The minimal polynomial of four Pauli strings on four qubits

Each site has a spin ½ with Pauli matrices X, Y, Z, and a string is a product of these. Without writing a matrix, find the lowest eigenvalue E₀ of
  H = −X₃ + Z₃ − Z₂X₃ − Y₁Z₃Y₄

In H², only commuting pairs leave cross terms:
  2(−X₃)(−Z₂X₃) = 2Z₂
  2(Z₃)(−Y₁Z₃Y₄) = −2Y₁Y₄
Multiplying on,
  H² = 4 + 2Z₂ − 2Y₁Y₄
  H³ = −6X₃ + 6Z₃ − 6Z₂X₃ − 6Y₁Z₃Y₄ + 2Z₂Z₃ − 2Y₁Z₂Z₃Y₄ + 2Y₁X₃Y₄ + 2Y₁Z₂X₃Y₄
  H⁴ = 24 + 16Z₂ − 16Y₁Y₄ − 8Y₁Z₂Y₄
  H⁵ = −40X₃ + 40Z₃ − 40Z₂X₃ − 40Y₁Z₃Y₄ + 24Z₂Z₃ − 24Y₁Z₂Z₃Y₄ + 24Y₁X₃Y₄ + 24Y₁Z₂X₃Y₄

Try H⁵ = a + bH + cH² + dH³ + eH⁴. Five of the coefficients require
  Z₂Z₃: 2d = 24
  Y₁Z₂Y₄: −8e = 0
  X₃: −b − 6d = −40
  Z₂: 2c + 16e = 0
  constant: a + 4c + 24e = 0
The only solution is a = 0, b = −32, c = 0, d = 12, e = 0, and it fits every string. No lower degree works, so the eigenvalues are exactly the roots of x⁵ − 12x³ + 32x = x(x − 2)(x + 2)(x² − 8). The lowest root is −2√2 ≈ −2.8284.

Dividing out that root leaves q(x) = x⁴ − 2√2 x³ − 4x² + 8√2 x, with q(E₀) = 64, and the projector on the lowest level is
  q(H)/q(E₀) = (1/8)[1 + (√2/2)X₃ − (√2/2)Z₃ + (√2/2)Z₂X₃ + (√2/2)Y₁Z₃Y₄ + Z₂ − Y₁Y₄ − (√2/2)Z₂Z₃ + (√2/2)Y₁Z₂Z₃Y₄ − (√2/2)Y₁X₃Y₄ − (√2/2)Y₁Z₂X₃Y₄ − Y₁Z₂Y₄].
Its trace is 16·(1/8) = 2, the number of ground states, and each coefficient in the bracket is that string's mean over them. As a check, ⟨H⟩ = −√2/2 − √2/2 − √2/2 − √2/2 = −2√2.